Weighted clusters for the spin-1/2 Heisenberg model on the trellis lattice with centred triangles, J = (1, 1, 1, 1, 1)

Spins 1/2 sit on the infinite trellis lattice with centred triangles. Its 2D cell has four sites (A1, A2, B1, B2), and A1(1,0) is A1 shifted by (1,0) cells. Each cell's eleven bonds form five symmetry classes:
class 1, J₁ = 1: A1–A1(1,0), A2–A2(1,0) (making chains)
class 2, J₂ = 1: A1–A2, A1–A2(1,0) (making chains)
class 3, J₃ = 1: A1–A2(0,1) (making dimers)
class 4, J₄ = 1: A1–B1, A2–B2 (spokes, making dimers)
class 5, J₅ = 1: A1–B2, A1–B2(1,0), A2–B1, A2–B1(−1,0) (spokes, making chains)
H = Σ J Sᵢ·Sⱼ counts each bond once, with ħ = 1. Bound the ground-state energy per site, e.

Bounds are rounded outwards (lower ones down, upper ones up). Unless stated otherwise, gaps and percentages come from the printed numbers.

Let c₁, c₂, c₃, c₄, c₅ be the means of ⟨S·S⟩ over each class. Then e = 0.5 c₁ + 0.5 c₂ + 0.25 c₃ + 0.5 c₄ + c₅. Adding angular momenta shows c₁ + c₃ ≥ −1 on a two-arm star (A1, A1(1,0), A2(0,1)), c₁ + 2c₅ ≥ −3/4 on a triangle (A1, B2, A1(−1,0)) and c₂ + c₄ + c₅ ≥ −3/4 on a triangle (A1, A2, B2). Multiplying by 0.25, 0.25 and 0.5 and summing gives e ≥ −0.8125.

Any state bounds e from above. These repeat a unit along the given cell vectors, perhaps with commuting or disjoint gates on top, so that interval arithmetic can evaluate them on the infinite lattice.
optimized unit | repeated by | e ≤
20 unentangled spins | (4,−1) (1,1) | −0.3255
20 spins with 55 commuting gates exp(−iθSᶻSᶻ), one a bond, in local axes | (4,−1) (1,1) | −0.4562
one 16-site cluster | (3,−1) (1,1) | −0.4629
one 16-site cluster joined by two 4-site gates | (3,−1) (1,1) | −0.4814

For Anderson's cluster bound, spread one cell's total couplings, 2 for c₁, 2 for c₂, 1 for c₃, 2 for c₄ and 4 for c₅, over the matching terms in a cluster, to make an operator W. Averaged over its symmetry copies, ⟨W⟩ = 4e in the ground state, so e ≥ λ/4 for its lowest eigenvalue λ. The weights can be tuned, and other terms added with weights that cancel over equivalent places, since neither changes that average. These are six of 50 clusters tried with tuned weights, each the best trade-off of bound and simplicity in its size range, except V, picked as a weaker contrast:
I, a triangle with four of its nine neighbours: A1, A2, B2, A1(−1,0), B1, A2(1,0), A2(0,1)
II, A1 with its eight neighbours: A1, B1, A2(0,1), A2, A2(1,0), B2, B2(1,0), A1(1,0), A1(−1,0)
III, A1 with its eight neighbours and two further sites: A1, B1, A2(0,1), A2, A2(1,0), B2, B2(1,0), A1(1,0), A1(−1,0), B1(1,0), B1(−1,0)
IV, A1 with its eight neighbours and four further sites: A1, B1, A2(0,1), A2, A2(1,0), B2, B2(1,0), A1(1,0), A1(−1,0), B1(1,0), B1(−1,0), A1(0,−1), A1(1,−1)
V, B1 with its three neighbours and nine further sites: B1, A1, A2, A2(1,0), A1(0,−1), A1(1,−1), B2(1,−1), B2, B2(1,0), A1(1,0), A1(−1,0), B1(1,0), B1(−1,0)
VI, B1 with its three neighbours and ten further sites: B1, A1, A2(0,1), A2, A2(1,0), B2, B2(1,0), A1(1,0), A1(−1,0), A1(0,−1), A1(1,−1), B2(1,−1), B1(1,0), B1(−1,0)

The table has certified lower bounds on e, with the number of free weights in brackets. The gap is from a row's best bound to the best trial state's energy, relative to that energy's magnitude, 0.4814.
cluster | sites | bonds by class | equal weights | tuned weights | added pair terms | added four-site terms | gap | seconds
I | 7 | 2+3+1+2+4 | −0.6424 | −0.6017 (7) | −0.6017 (9) | −0.5887 (33) | 22% | 0.1
II | 9 | 3+4+1+3+6 | −0.5998 | −0.5547 (5) | −0.5543 (6) | −0.5339 (24) | 11% | 0.3
III | 11 | 3+4+1+5+8 | −0.6582 | −0.5497 (7) | −0.5434 (12) | −0.5301 (108) | 10% | 5
IV | 13 | 4+4+3+5+8 | −0.6415 | −0.5438 (9) | −0.5364 (21) | not run | 11% | 3
V | 13 | 4+4+2+5+10 | −0.6020 | −0.5664 (9) | −0.5617 (17) | not run | 17% | 1
VI | 14 | 4+4+3+5+10 | −0.5969 | −0.5438 (10) | −0.5361 (23) | not run | 11% | 4
On III, tuned weights close 61% of the gap from −0.6582, added pair terms 3.6% and added four-site terms 7.5%. The 11 sites of III beat the 13 of V by 0.0316.

Number the sites of IV from 1 to 13. Each row's terms share its weight evenly.
for | terms | equal weight | mean in a ground state of that W | tuned weight
c₁ | 1–8, 1–9 | 1 | −0.098 | 1.66
c₁ | 4–5 | 0.5 | −0.142 | 0.35
c₁ | 12–13 | 0.5 | −0.685 | −0.01
c₂ | 1–4, 1–5 | 1 | −0.051 | 1.48
c₂ | 4–9, 5–8 | 1 | 0.179 | 0.52
c₃ | 1–3 | 1/3 | −0.573 | 0.76
c₃ | 4–12, 5–13 | 2/3 | −0.177 | 0.24
c₄ | 1–2 | 0.4 | −0.242 | 1.22
c₄ | 4–6, 5–7 | 0.8 | −0.317 | 0.63
c₄ | 8–10, 9–11 | 0.8 | −0.400 | 0.15
c₅ | 1–6, 1–7 | 1 | −0.005 | 1.81
c₅ | 2–4, 2–5 | 1 | −0.193 | 1.05
c₅ | 4–11, 5–10 | 1 | −0.454 | 0.28
c₅ | 6–9, 7–8 | 1 | −0.551 | 0.86
Equal weights let c₅ be −0.551 on 6–9 but −0.005 on the equivalent 1–6. Tuning gives these two terms the weights 0.43 and 0.91, and both means become −0.158 in a mixture of the tuned W's lowest states. For total Sᶻ = 1/2, 3/2, 5/2, 7/2, 9/2, W's lowest levels are −2.1755, −2.1755, −2.1661, −2.1480, −1.8992, and no other sector goes below the least of them. With these rounded weights, interval Cholesky factorization proves W ≥ −2.1755, so e ≥ −0.5439. The table's −0.5438 comes from a separate certificate, with the weights tuned to seven decimals.

That optimum still tells apart operators that the lattice makes equivalent. Added terms equalize the sets (a), (b) and (c) in turn, each the best of up to four tried, using four of the twelve further free weights.
set | added terms | mean just before its turn | weight
(a) | S·S on 2–10, 2–11 | −0.147 | −0.09
(a) | S·S on 6–7 | −0.070 | 0.09
(b) | S·S on 2–12, 2–13 | 0.058 | −0.29
(b) | S·S on 3–6, 3–7 | 0.099 | 0.29
(b) | S·S on 10–13, 11–12 | 0.110 | 0
(c) | S·S on 3–8, 3–9 | 0.179 | 0.29
(c) | S·S on 4–13, 5–12 | 0.126 | −0.29
The 14 earlier weights are now 1.77, 0.22, 0.01, 1.54, 0.46, 0.88, 0.12, 1.33, 0.52, 0.15, 2.03, 1.03, 0.17, 0.77. With this rounding, W ≥ −2.1613, so e ≥ −0.5404, a gain of 0.0035. With unrounded weights, the three steps bring 28.5%, 16.9% and 54.6% of the gain. The table's −0.5364 comes from a separate certificate, with all 21 free weights tuned to seven decimals.

The best lower bound is the table's entry for III with added four-site terms, whose certificate isn't printed. So −0.5301 ≤ e ≤ −0.4814, which is 0.1559 to 0.2046 below the unentangled state's −0.3255. Diagonalizing 20 sites with periods (4,−1) (1,1) gives an uncertified −0.5152.
uncertified mean | optimum of cluster III | best trial state | difference × coefficient in e
c₁ | −0.2026 | −0.1946 | 0.0040
c₂ | 0.0595 | 0.0382 | −0.0107
c₃ | −0.3237 | −0.1618 | 0.0405
c₄ | −0.4548 | −0.4467 | 0.0041
c₅ | −0.1502 | −0.1395 | 0.0107
The last column adds up to 0.0486, which differs from cluster III's gap of 0.0487 owing to rounding.

Retuning cluster IV, without added terms, at other values of J₂ gives these bounds, beside some of its uncertified means:
J₂ | e ≥ | c₂
0.25 | −0.5772 | 0.12
0.5 | −0.5630 | 0.10
0.75 | −0.5514 | 0.08
1.25 | −0.5418 | −0.01
1.5 | −0.5474 | −0.08
2 | −0.5887 | −0.24
Used as a trial state at another J₂, the original ground state has energy e + (0.5 c₂)(J₂ − 1), which can't be below that row's bound. Since e ≤ −0.4814, J₂ = 2 gives c₂ ≥ (−0.5887 + 0.4814)/0.5 ≥ −0.215.